Driven two-mode Jaynes–Cummings model: which of two sectors lies lower

A doublet (σz = ±1, σ₊ = σ₋† = |↑⟩⟨↓|) couples to untruncated oscillators a and b. In units of a's quantum,
H = a†a + b†b + 0.25σz + 0.6(abσ₊ + a†b†σ₋) + (σ₊ + σ₋).
E₁ is the lowest energy among the states that H connects to |0,0,↓⟩ (no quanta in a, none in b), and E₂ the same for |0,1,↓⟩. Enclose E₂ − E₁.

Bounds are rounded outwards (lower ones down, upper ones up), and pivots are rounded down. Gaps come from the printed numbers.

First sector. abσ₊ annihilates |0,0,↓⟩, and σ₊ and a†b†σ₋ alternately generate |0,0,↓⟩, |0,0,↑⟩, |1,1,↓⟩, |1,1,↑⟩, |2,2,↓⟩, …. In this chain d(n) = ⟨n|H|n⟩ and β(n) = ⟨n−1|H|n⟩², counting sites from 0.
|j,j,↓⟩: d(2j) = j + j − 0.25 = 2j − 0.25, β(2j) = 0.36j².
|j,j,↑⟩: d(2j+1) = j + j + 0.25 = 2j + 0.25, β(2j+1) = 1.
Thus d = −0.25, 0.25, 1.75, 2.25, 3.75, 4.25, 5.75, 6.25, … and β = 0, 1, 0.36, 1, 1.44, 1, 3.24, 1, ….

Second sector. abσ₊ annihilates |0,1,↓⟩, and σ₊ and a†b†σ₋ alternately generate |0,1,↓⟩, |0,1,↑⟩, |1,2,↓⟩, |1,2,↑⟩, |2,3,↓⟩, ….
|j,j+1,↓⟩: d(2j) = j + (j+1) − 0.25 = 2j + 0.75, β(2j) = 0.36j(j+1).
|j,j+1,↑⟩: d(2j+1) = j + (j+1) + 0.25 = 2j + 1.25, β(2j+1) = 1.
Thus d = 0.75, 1.25, 2.75, 3.25, 4.75, 5.25, 6.75, 7.25, … and β = 0, 1, 0.72, 1, 2.16, 1, 4.32, 1, ….

In the first sector, ψ = (20, −17, 4, −1) has Σψ² = 706 and Σdψ² = −100 + 72.25 + 28 + 2.25 = 2.5, and the links subtract 2(340√1 + 68√0.36 + 4√1) ≥ 769.6, so ⟨H⟩ ≤ (2.5 − 769.6)/706 ≤ −1.086. For any weight q > 0, a link can lower the energy by at most qψ(n)² + (β/q)ψ(n−1)², by a completed square. So H ≥ diag R, with R(n) = d(n) − q(n) − β(n+1)/q(n+1) and q(0) = 0. In the second sector, q(2j) = 1.25(j+1) and q(2j+1) = 2.5 give, for n ≥ 1,
R(2j) = 2j + 0.75 − 1.25(j+1) − 0.4 = 0.75j − 0.9,
R(2j+1) = 2j + 1.25 − 2.5 − 0.288(j+1) = 1.712j − 1.538.
Beyond site 3, R(n) ≥ R(4) = 0.6 ≥ x = −0.149, so there the pivots of H − x, eliminated inwards by p(n) = d(n) − x − β(n+1)/p(n+1), are at least q(n). From q(4) = 3.75, rounding down:
p(3): 3.399 − 2.16/3.75 → 2.823
p(2): 2.899 − 1/2.823 → 2.544
p(1): 1.399 − 0.72/2.544 → 1.115
p(0): 0.899 − 1/1.115 → 0.002
All are positive, so E₂ ≥ −0.149 > −1.086 ≥ E₁.

Conversely, for E₂, ψ = (10, −9, 3, −1) has Σψ² = 191 and Σdψ² = 75 + 101.25 + 24.75 + 3.25 = 204.25, and the links subtract 2(90√1 + 27√0.72 + 3√1) ≥ 231.82, so ⟨H⟩ ≤ (204.25 − 231.82)/191 ≤ −0.144. For E₁, q(2j) = 1.6j and q(2j+1) = 1.6 give
R(2j) = 2j − 0.25 − 1.6j − 0.625 = 0.4j − 0.875,
R(2j+1) = 2j + 0.25 − 1.6 − 0.225(j+1) = 1.775j − 1.575.
Beyond site 3, R(n) ≥ R(4) = −0.075 ≥ x = −1.089, and from q(4) = 3.2:
p(3): 3.339 − 1.44/3.2 → 2.889
p(2): 2.839 − 1/2.889 → 2.492
p(1): 1.339 − 0.36/2.492 → 1.194
p(0): 0.839 − 1/1.194 → 0.001
Hence 0.937 ≤ E₂ − E₁ ≤ −0.144 + 1.089 = 0.945.

With more digits, and the two gaps' sum relative to the splitting of about 0.941:
last site kept | E₁ | E₂ | both gaps/splitting | decided | time
1 | [−1.122, −1.030] | [−0.15, −0.03] | 0.23 | yes | 4 ms
2 | [−1.096, −1.080] | [−0.150, −0.132] | 0.036 | yes | 5 ms
3 | [−1.0880, −1.0868] | [−0.1475, −0.1446] | 0.0044 | yes | 4 ms
4 | [−1.08763, −1.08751] | [−0.14689, −0.14667] | 3.6e-4 | yes | 4 ms
5 | [−1.0875506, −1.0875460] | [−0.146783, −0.146763] | 2.6e-5 | yes | 6 ms
So 0.940763 ≤ E₂ − E₁ ≤ 0.940788 from the last row, against 1 without the coupling. The last row's upper states have ⟨a†a⟩ ≈ 0.0259, ⟨b†b⟩ ≈ 0.0259 and ⟨σz⟩ ≈ −0.192, against ⟨a†a⟩ ≈ 0.0530, ⟨b†b⟩ ≈ 1.05 and ⟨σz⟩ ≈ −0.144 (uncertified).

With the couplings scaled by λ:
λ | E₂ − E₁
0.25 | [0.998, 0.999]
0.5 | [0.988, 0.989]
0.75 | [0.968, 0.969]
1 | [0.940, 0.941]
1.25 | [0.905, 0.906]
1.5 | [0.863, 0.864]
2 | [0.756, 0.757]